How much frustration a ferromagnet on the stacked J₁–J₂ square lattice survives, J = (−1, J₂, −0.25)

Spins 1/2 sit on the infinite stacked J₁–J₂ square lattice (identical layers directly above each other). Its 3D cell has one site (A), and A(1,0,0) is A shifted by (1,0,0) cells. Each cell's five bonds form three symmetry classes:
class 1, J₁ = −1: A–A(1,0,0), A–A(0,1,0) (in a layer, making sheets)
class 2, J₂ > 0: A–A(1,1,0), A–A(1,−1,0) (in a layer, making sheets)
class 3, J₃ = −0.25: A–A(0,0,1) (between layers, making chains)
H = Σ J Sᵢ·Sⱼ counts each bond once, with ħ = 1. Bound J₂*, the largest J₂ at which the fully polarized state is a ground state.

Bounds are rounded outwards (lower ones down, upper ones up). Gaps and percentages come from the printed bounds.

Let p₁, p₂, p₃ average the singlet projector Π = 1/4 − S·S by class. A cell's energy exceeds the polarized state's by 2p₁ − 2J₂p₂ + 0.25 p₃. Three spins obey aΠ₁₂ + bΠ₂₃ ≥ Π₁₃/(1/a + 1/b) for a, b > 0, like conductances in series. The path A–A(1,0,0)–A(1,1,0) spans a class-2 bond. Sharing each ferromagnetic coupling among that path's symmetry copies gives 1/2 to each of its two class-1 bonds. So J₂* ≥ 1/(2 × 2) = 1/4.

To test magnons of long wavelength, tilt the spins by small angles proportional to u = 0 on A, growing by 1, 0 and 0 per cell along the axes. A bond's Π is then proportional to (Δu)², and by class Σ(Δu)² is 1, 2 × 1² = 2 and 0. So J₂* ≤ 1/2 = 0.5.

Each of these optimized states lies below the polarized one for J₂ over its entry, by interval arithmetic.
state | J₂* ≤
two magnons over 3000 nearby relative positions, with Bloch phases (0°, 0°, 0°) per cell | 0.466
three magnons over 9000 nearby relative positions, with Bloch phases (0°, 0°, 0°) per cell | 0.490
two unentangled spins, repeated by (1,0,0) (0,2,0) (0,0,1), with p₂ = 0.50 | 0.501
one 12-site cluster, repeated by (2,0,−1) (1,2,1) (1,−2,1), with p₂ = 0.52 | 0.441
one 16-site cluster joined by four 4-site gates, repeated by (2,2,0) (2,−2,0) (0,0,2), with p₂ = 0.56 | 0.431
A search for compact bound states of four magnons found none that beats one magnon.

Spread the coefficients of 2p₁ − 2J₂p₂ + 0.25 p₃ over a cluster to make an operator W, perhaps with added terms whose weights cancel over equivalent places. If W ≥ 0, then summing its symmetry copies shows that no state lies below the polarized one, so J₂* ≥ J₂. Here are six of 50 clusters tried with tuned weights, each the best trade-off of bound and simplicity in its size range, except V, picked as a weaker contrast:
I, a class-3 bond with five of its 18 neighbours: A, A(0,0,1), A(−1,0,0), A(0,1,0), A(0,−1,0), A(−1,1,0), A(−1,−1,0)
II, a square with five of its 24 neighbours: A, A(1,0,0), A(1,0,1), A(0,0,1), A(−1,0,0), A(0,1,0), A(0,−1,0), A(1,1,0), A(1,−1,0)
III, A with its ten neighbours: A, A(0,0,1), A(0,0,−1), A(1,0,0), A(−1,0,0), A(0,1,0), A(0,−1,0), A(1,1,0), A(1,−1,0), A(−1,1,0), A(−1,−1,0)
IV, a class-3 bond with eleven of its 18 neighbours: A, A(0,0,1), A(−1,0,0), A(0,1,0), A(0,−1,0), A(1,0,0), A(−1,1,0), A(−1,−1,0), A(−1,0,1), A(0,1,1), A(0,−1,1), A(1,1,0), A(1,−1,0)
V, A with its ten neighbours and two further sites: A, A(0,0,1), A(0,0,−1), A(0,0,2), A(0,0,−2), A(1,0,0), A(−1,0,0), A(0,1,0), A(0,−1,0), A(1,1,0), A(1,−1,0), A(−1,1,0), A(−1,−1,0)
VI, a triangle with twelve of its 18 neighbours: A, A(1,0,0), A(0,−1,0), A(1,−1,0), A(−1,1,0), A(−1,0,0), A(0,1,0), A(1,1,0), A(−1,−1,0), A(2,0,0), A(0,−2,0), A(2,−1,0), A(1,−2,0), A(0,0,1), A(0,0,−1)
The table has the best J₂ at which a search by Newton's method certified each, to 0.001, with the number of free weights in brackets.
cluster | sites | equal weights | tuned weights | added pair terms | added four-site terms | gap relative to 0.431 | seconds
I | 7 | 0.288 | 0.310 (4) | 0.310 (6) | 0.333 (20) | 23% | 0.3
II | 9 | 0.219 | 0.332 (8) | 0.334 (16) | not run | 23% | 1
III | 11 | 0.328 | 0.353 (2) | 0.353 (3) | 0.356 (11) | 17% | 5
IV | 13 | 0.294 | 0.359 (14) | 0.363 (36) | not run | 16% | 27
V | 13 | 0.322 | 0.353 (3) | 0.357 (5) | not run | 17% | 8
VI | 15 | 0.297 | 0.366 (17) | 0.368 (38) | not run | 15% | 97

At J₂ = 0.35, number the sites of III from 1 to 11 and share out these weights evenly:
Π, class 1, total 2: 1.2 over 1–4, 1–5, 1–6, 1–7; 0.8 over 4–8, 4–9, 5–10, 5–11, 6–8, 6–10, 7–9, 7–11
Π, class 2, total −0.7: −0.4 over 1–8, 1–9, 1–10, 1–11; −0.3 over 4–6, 4–7, 5–6, 5–7
Π, class 3, total 0.25: 0.25 over 1–2, 1–3
Interval Cholesky factorization proves W ≥ 0.0016 outside the polarized multiplet, where it vanishes, so J₂* ≥ 0.35. The table's 0.353 comes from a separate certificate at that J₂, with the weights tuned to seven decimals.

The best lower bound is the table's entry for VI with added pair terms, whose certificate isn't printed. So 0.368 ≤ J₂* ≤ 0.431. Cluster VI closes 65% of the distance from 0.25 to 0.431. The softest single magnon found would put the threshold at 0.500, which the state of one 16-site cluster joined by four 4-site gates proves too high by at least 0.069.